Two-sided bounds on the four lowest ³P° levels of the two-electron ion with Z = 1.1

Two electrons move in continuous space around a fixed nucleus of charge 1.1. In atomic units,
H = p₁²/2 + p₂²/2 − 1.1/r₁ − 1.1/r₂ + 1/r₁₂.
The ³P° sector has L = 1, odd parity and antisymmetry in the positions of 1 and 2. Its continuum starts at E∞ = −0.605, the 1s energy of the one-electron ion. Enclose its lowest levels E₁ ≤ E₂ ≤ E₃ ≤ E₄, relative to the binding energies Bₖ = E∞ − Eₖ.

Bounds and the final ranges are rounded outwards (lower ends down, upper ends up). Gaps, shortfalls and percentages in the text come from the printed numbers, unless stated otherwise.

Dropping the repulsion. Removing the positive term 1/r₁₂ lowers every level and leaves the hydrogenic energies −0.605/n₁² − 0.605/n₂², of which those with both particles above 1s lie in the continuum. So E₁ ≥ −0.7562500 (1s2p), E₂ ≥ −0.6722223 (1s3p), E₃ ≥ −0.6428125 (1s4p), E₄ ≥ −0.6292000 (1s5p) and E₅ ≥ −0.6218056 (1s6p). These products are antisymmetrized. The radial functions begin 1s ∝ exp(−1.1r), 2p ∝ r exp(−0.55r), 3p ∝ r(1 − 0.183r) exp(−0.3667r), 4p ∝ r(1 − 0.275r + 0.0151r²) exp(−0.275r) and 5p ∝ r(1 − 0.33r + 0.02904r² − 7.10e-4r³) exp(−0.22r).

Bazley's projection. Part of the repulsion can be put back: summed over the lowest j of these states, Cauchy–Schwarz gives 1/r₁₂ ≥ Σ |m⟩(D⁻¹)ₘₙ⟨n| with Dₘₙ = ⟨m|r₁₂|n⟩. For 1s2p, 1s3p, 1s4p and 1s5p,
D ≈ [4.89, −1.50, −0.610, −0.363; −1.50, 11.5, −3.37, −1.37; −0.610, −3.37, 21.0, −5.77; −0.363, −1.37, −5.77, 33.2],
D⁻¹ ≈ [0.217, 0.0329, 0.0132, 0.00602; 0.0329, 0.0976, 0.0187, 0.00764; 0.0132, 0.0187, 0.0538, 0.0103; 0.00602, 0.00764, 0.0103, 0.0323],
whose diagonal keeps 88%, 85%, 82% and 76% of their mean repulsions 0.248, 0.115, 0.0656 and 0.0424. Adding such a matrix, unrounded, to the j energies and diagonalizing gives the bounds below, for some of the j tried. States left out keep their energies, and are named in brackets where they set a bound.
j | up to | E₁ ≥ | E₂ ≥ | E₃ ≥ | E₄ ≥ | E₅ ≥
1 | 1s2p | −0.6722223 (1s3p) | −0.6428125 (1s4p) | −0.6292000 (1s5p) | −0.6218056 (1s6p) | −0.6173470 (1s7p)
2 | 1s3p | −0.6428125 (1s4p) | −0.6292000 (1s5p) | −0.6218056 (1s6p) | −0.6173470 (1s7p) | −0.6144532 (1s8p)
4 | 1s5p | −0.6218056 (1s6p) | −0.6173470 (1s7p) | −0.6144532 (1s8p) | −0.6124692 (1s9p) | −0.6110500 (1s10p)
5 | 1s6p | −0.6173470 (1s7p) | −0.6144532 (1s8p) | −0.6124692 (1s9p) | −0.6110500 (1s10p) | −0.6100000 (1s11p)
6 | 1s7p | −0.6144532 (1s8p) | −0.6124692 (1s9p) | −0.6110500 (1s10p) | −0.6100000 (1s11p) | −0.6092014 (1s12p)
52 | 1s53p | −0.6062914 | −0.6055680 | −0.6053178 | −0.6052075 (1s54p) | −0.6052027
53 | 1s54p | −0.6062914 | −0.6055680 | −0.6053178 | −0.6052027 | −0.6052000 (1s55p)
56 | 1s57p | −0.6062914 | −0.6055680 | −0.6053178 | −0.6052027 | −0.6051799 (1s58p)
59 | 1s60p | −0.6062914 | −0.6055680 | −0.6053178 | −0.6052027 | −0.6051626 (1s61p)
60 | 1s61p | −0.6062914 | −0.6055680 | −0.6053178 | −0.6052027 | −0.6051574 (1s62p)

Temple and Lehmann. Take the bound on E₅ as ρ = −0.6051574. No level lies between E₄ and ρ, so (H − E₄)(H + 0.6051574) ≥ 0. Any ψ with ⟨H⟩ < −0.6051574 and variance σ² then gives E₄ ≥ ⟨H⟩ − σ²/(−0.6051574 − ⟨H⟩). Temple's bound uses the fourth Rayleigh–Ritz function, and Lehmann's the function that maximizes the right-hand side, among
ψ = [w₂P(Ω) + w₁P(Ω − 2)] exp(−1.1r₁ − 0.018r₂) + [w₂P(Ω − 2) + w₁P(Ω − 3)] exp(−1.1r₁ − 0.14r₂) + w₂P(Ω − 2) exp(−1.3r₁ − 1.3r₂) − (1 ↔ 2),
where wⱼ = xⱼ + iyⱼ, and each P(n) is any polynomial of degree n in r₁, r₂, r₁₂ (absent for n < 0). For φ = w₂ exp(−1.1r₁ − 0.018r₂), with θᵢ the angle at particle i,
Hφ/φ ≈ −0.605162 − 1.064/r₂ + 1/r₁₂,
[H, r₁₂]φ/φ ≈ −3/r₁₂ + 1.1 cos θ₁ + 0.018 cos θ₂ + w₁/(w₂r₁₂),
so a factor 1 + 0.5r₁₂ cancels φ's pole at r₁₂ = 0. In ψ the exchange term adds a node there, which changes that factor to 1 + 0.25r₁₂. The table gives the Ritz upper bound, that function's variance, the two lower bounds, and the gap from Lehmann to Ritz.
Ω | terms | Ritz | σ² | Temple | Lehmann | gap/B₄ | seconds
1 | 4 | 0.20095 | 1.30 | – | – | – | 0.02
2 | 13 | −0.60170 | 1.94e-4 | – | – | – | 0.06
3 | 33 | −0.605196 | 9.72e-8 | −0.6078 | −0.605262 | 0.33 | 0.2
4 | 69 | −0.6052003 | 4.11e-8 | −0.60616 | −0.605232 | 0.16 | 0.5
5 | 126 | −0.6052005 | 9.64e-9 | −0.60543 | −0.605226 | 0.13 | 1
6 | 209 | −0.6052005 | 1.66e-9 | −0.605240 | −0.605212 | 0.057 | 3
Up to Ω = 2 the Ritz value exceeds −0.6051574, so no lower bound is given. Interval arithmetic certifies −0.605212 ≤ E₄ ≤ −0.6052005, and the upper bound gives the scale B₄ ≈ 0.0002005.

Lehmann's bound on E₄ at Ω = 5, with other proved values of ρ, each rounded down, and its shortfall from the upper bound −0.6052005:
level that ρ bounds, and how | ρ | E₄ ≥ | shortfall/B₄
E₅, Bazley, j = 53 | −0.6052 | −0.605313 | 0.56
E₅, as above | −0.6051574 | −0.605226 | 0.13

Level 3. The lower bound on E₄ now serves as ρ = −0.605212, with
ψ = [w₂P(Ω) + w₁P(Ω − 2)] exp(−1.1r₁ − 0.022r₂) + [w₂P(Ω − 2) + w₁P(Ω − 3)] exp(−1.1r₁ − 0.16r₂) + w₂P(Ω − 2) exp(−1.3r₁ − 1.3r₂) − (1 ↔ 2). Its first term has Hφ/φ ≈ −0.605242 − 1.056/r₂ + 1/r₁₂.
Ω | terms | Ritz | σ² | Temple | Lehmann | gap/B₃ | seconds
1 | 4 | −0.00062 | 0.122 | – | – | – | 0.01
2 | 13 | −0.605304 | 2.90e-7 | −0.6085 | −0.60545 | 0.47 | 0.05
3 | 33 | −0.605312 | 2.17e-7 | −0.6075 | −0.605349 | 0.12 | 0.2
4 | 69 | −0.6053135 | 5.44e-8 | −0.60585 | −0.605335 | 0.069 | 0.5
5 | 126 | −0.6053135 | 1.10e-8 | −0.60543 | −0.605330 | 0.053 | 1
6 | 209 | −0.6053135 | 1.50e-9 | −0.605329 | −0.6053186 | 0.016 | 3
Up to Ω = 1 the Ritz value exceeds −0.605212, so no lower bound is given. So −0.6053186 ≤ E₃ ≤ −0.6053135, and the upper bound gives the scale B₃ ≈ 0.0003135.

A certificate of 10 terms:
ψ = (1 − 0.0683r₂ − 0.000306r₁₂ + 0.00108r₂² + 0.00000595r₂r₁₂ − 0.00000431r₂³ − 0.0000000238r₂²r₁₂) w₂ exp(−1.1r₁ − 0.022r₂) + (−0.906 − 0.137r₂ − 0.00841r₁₂) w₂ exp(−1.1r₁ − 0.16r₂) − (1 ↔ 2)
has ⟨H⟩ ≈ −0.6052753 and σ² ≈ 4.66e-9. Subtracting 4.66e-9/0.0000633 gives E₃ ≥ −0.605349, which is 0.11 B₃ short of the upper bound. Refitting without each term in turn, with unrounded coefficients, multiplies the shortfall by 1.1, 1.4, 1.0, 2.0, 1.0, 3.1, 1.1, 1.1, 1.1, 1.0. With so few terms the bound is still weaker than Bazley's −0.6053178.

Where the slack in E₃ is. By quadrature, each range of the larger distance holds these shares of the Ritz function's probability and variance:
max(r₁, r₂) | probability at Ω = 5 | σ² at Ω = 2 | σ² at Ω = 5
below 0.5 | < 0.1% | 0.2% | 6.3%
0.5 to 10 | 0.1% | 70.3% | 68.6%
10 to 200 | 27.4% | 29.0% | 23.9%
200 to 600 | 72.5% | 0.5% | 1.2%
above 600 | < 0.1% | < 0.1% | < 0.1%

Level 2. The lower bound on E₃, rounded down, now serves as ρ = −0.605319, with
ψ = [w₂P(Ω) + w₁P(Ω − 2)] exp(−1.1r₁ − 0.03r₂) + w₂P(Ω − 2) exp(−1.3r₁ − 1.3r₂) − (1 ↔ 2). Its first term has Hφ/φ ≈ −0.60545 − 1.04/r₂ + 1/r₁₂.
Ω | terms | Ritz | σ² | Temple | Lehmann | gap/B₂ | seconds
1 | 4 | −0.605547 | 5.76e-7 | −0.6081 | −0.60598 | 0.78 | 0.02
2 | 12 | −0.605556 | 9.39e-7 | −0.6096 | −0.60566 | 0.19 | 0.04
3 | 28 | −0.605556 | 9.08e-7 | −0.6094 | −0.605578 | 0.039 | 0.08
4 | 55 | −0.605557 | 7.19e-7 | −0.6086 | −0.605571 | 0.025 | 0.2
5 | 96 | −0.605557 | 5.12e-7 | −0.6078 | −0.605571 | 0.025 | 0.8
6 | 154 | −0.605557 | 3.37e-7 | −0.6070 | −0.605571 | 0.025 | 1
7 | 232 | −0.605557 | 2.03e-7 | −0.60641 | −0.605570 | 0.023 | 3
At Ω = 2, by the unrounded values, Lehmann gives up about 6.9e-5 in ⟨H⟩ to cut σ² from 9.39e-7 to 2.87e-8. So −0.605570 ≤ E₂ ≤ −0.605557, and the upper bound gives the scale B₂ ≈ 0.000557.

A certificate of 9 terms:
ψ = (r₂ − 0.098r₁₂ − 0.15r₂² + 0.054r₁r₂ − 0.054r₁r₁₂ + 0.00058r₁₂² + 0.0016r₂³ − 0.00063r₁r₂² + 0.00063r₁r₂r₁₂) w₂ exp(−1.1r₁ − 0.03r₂) − (1 ↔ 2)
has ⟨H⟩ ≈ −0.6054104 and σ² ≈ 1.534e-8. Subtracting 1.534e-8/0.0000914 gives E₂ ≥ −0.605579, which is 0.039 B₂ short of the upper bound. Refitted without each term in turn, the shortfall grows by factors of 1.0, 1.1, 1.8, 1.1, 1.1, 1.2, 4.9, 1.2, 1.2. With so few terms the bound is still weaker than Bazley's −0.6055680.

Uncertified moments of three trial functions for E₂, where a cusp is the mean logarithmic slope of ψ at contact:
function | Ritz, Ω = 2 | Lehmann, Ω = 2 | Ritz, Ω = 7
⟨r₁⟩ = ⟨r₂⟩ | 62.87 | 88.73 | 62.88
⟨r₁₂⟩ | 124.4 | 176.1 | 124.4
⟨1/r₁₂⟩ | 0.01104 | 0.006185 | 0.01120
cusp in r₁ (Kato's value: −1.1) | −1.100 | −1.100 | −1.100

Level 1. The lower bound on E₂ now serves as ρ = −0.60557, with
ψ = [w₂P(Ω) + w₁P(Ω − 2)] exp(−1.1r₁ − 0.044r₂) + w₂P(Ω − 2) exp(−1.3r₁ − 1.3r₂) − (1 ↔ 2). Its first term has Hφ/φ ≈ −0.605968 − 1.012/r₂ + 1/r₁₂.
Ω | terms | Ritz | σ² | Temple | Lehmann | gap/B₁ | seconds
0 | 1 | −0.60623 | 1.98e-6 | −0.6093 | −0.6093 | 2.4 | 0.01
1 | 4 | −0.60625 | 2.76e-6 | −0.6104 | −0.60660 | 0.28 | 0.01
2 | 12 | −0.606253 | 2.54e-6 | −0.6100 | −0.606328 | 0.060 | 0.04
3 | 28 | −0.606254 | 2.13e-6 | −0.6094 | −0.606295 | 0.033 | 0.08
4 | 55 | −0.606256 | 1.49e-6 | −0.6085 | −0.606291 | 0.028 | 0.2
5 | 96 | −0.606256 | 9.04e-7 | −0.6076 | −0.606290 | 0.027 | 0.5
6 | 154 | −0.606257 | 4.85e-7 | −0.60697 | −0.606289 | 0.025 | 1
7 | 232 | −0.606257 | 2.30e-7 | −0.60660 | −0.606285 | 0.022 | 3
At Ω = 2, by the unrounded values, Lehmann gives up about 4.4e-4 in ⟨H⟩ to cut σ² from 2.54e-6 to 1.25e-7. So −0.606285 ≤ E₁ ≤ −0.606257, and the upper bound gives the scale B₁ ≈ 0.001257.

A certificate of 8 terms:
ψ = (r₂ + 0.0809r₁₂ + 0.0193r₂² − 0.0325r₁r₂ + 0.0325r₁r₁₂ − 0.000446r₁₂² + 0.000509r₂³ + 0.00000248r₁₂³) w₂ exp(−1.1r₁ − 0.044r₂) − (1 ↔ 2)
has ⟨H⟩ ≈ −0.6057699 and σ² ≈ 1.05e-7. Subtracting 1.05e-7/0.0001999 gives E₁ ≥ −0.606296, which is 0.031 B₁ short of the upper bound. Refitted without each term in turn, the shortfall grows by factors of 1.1, 1.1, 1.1, 1.7, 1.7, 1.0, 2.0, 1.0. With so few terms the bound is still weaker than Bazley's −0.6062914.

What mattered for E₁. With the space at Ω = 5 restricted in one way at a time, the unrounded bounds lie this far from the unrounded Ritz value at Ω = 7, in units of B₁:
restriction | terms | Ritz above | Lehmann below
full space | 96 | 4.7e-4 | 0.026
without exp(−1.3r₁ − 1.3r₂) | 76 | 0.0015 | 0.026
no r₁₂ in P | 41 | 0.0025 | 0.078
even powers of r₁₂ in P | 60 | 0.0014 | 0.028
P linear in r₁₂ | 68 | 5.0e-4 | 0.026
P quadratic in r₁₂ | 84 | 4.8e-4 | 0.026
only the factor w₂ | 76 | 5.9e-4 | 0.026
exact cusps for each factor and exponential | 73 | 0.038 | 0.027

What follows. Far out, the outer electron feels −0.1/r, so B = 0.005/ν² defines an effective quantum number ν. For E₂, E₃ and E₄ Lehmann's bound is not the best one, and the better one is used for Bₖ. One unit of energy is about 27.211 eV, and the approximate values come from the lower ends. The last 3 columns show how far each lower bound falls short of the best upper one, divided by that level's scale.
k | Bₖ | ≈ Bₖ in eV | ν | no repulsion | Bazley | Lehmann
1 | 0.001257 to 0.001285 | 0.0342 | 1.97 to 2.00 | 120 | 0.027 | 0.022
2 | 0.0005570 to 0.0005680 | 0.0152 | 2.96 to 3.00 | 120 | 0.020 | 0.023
3 | 0.0003135 to 0.0003178 | 0.00853 | 3.96 to 4.00 | 120 | 0.014 | 0.016
4 | 0.0002005 to 0.0002027 | 0.00546 | 4.96 to 5.00 | 120 | 0.011 | 0.057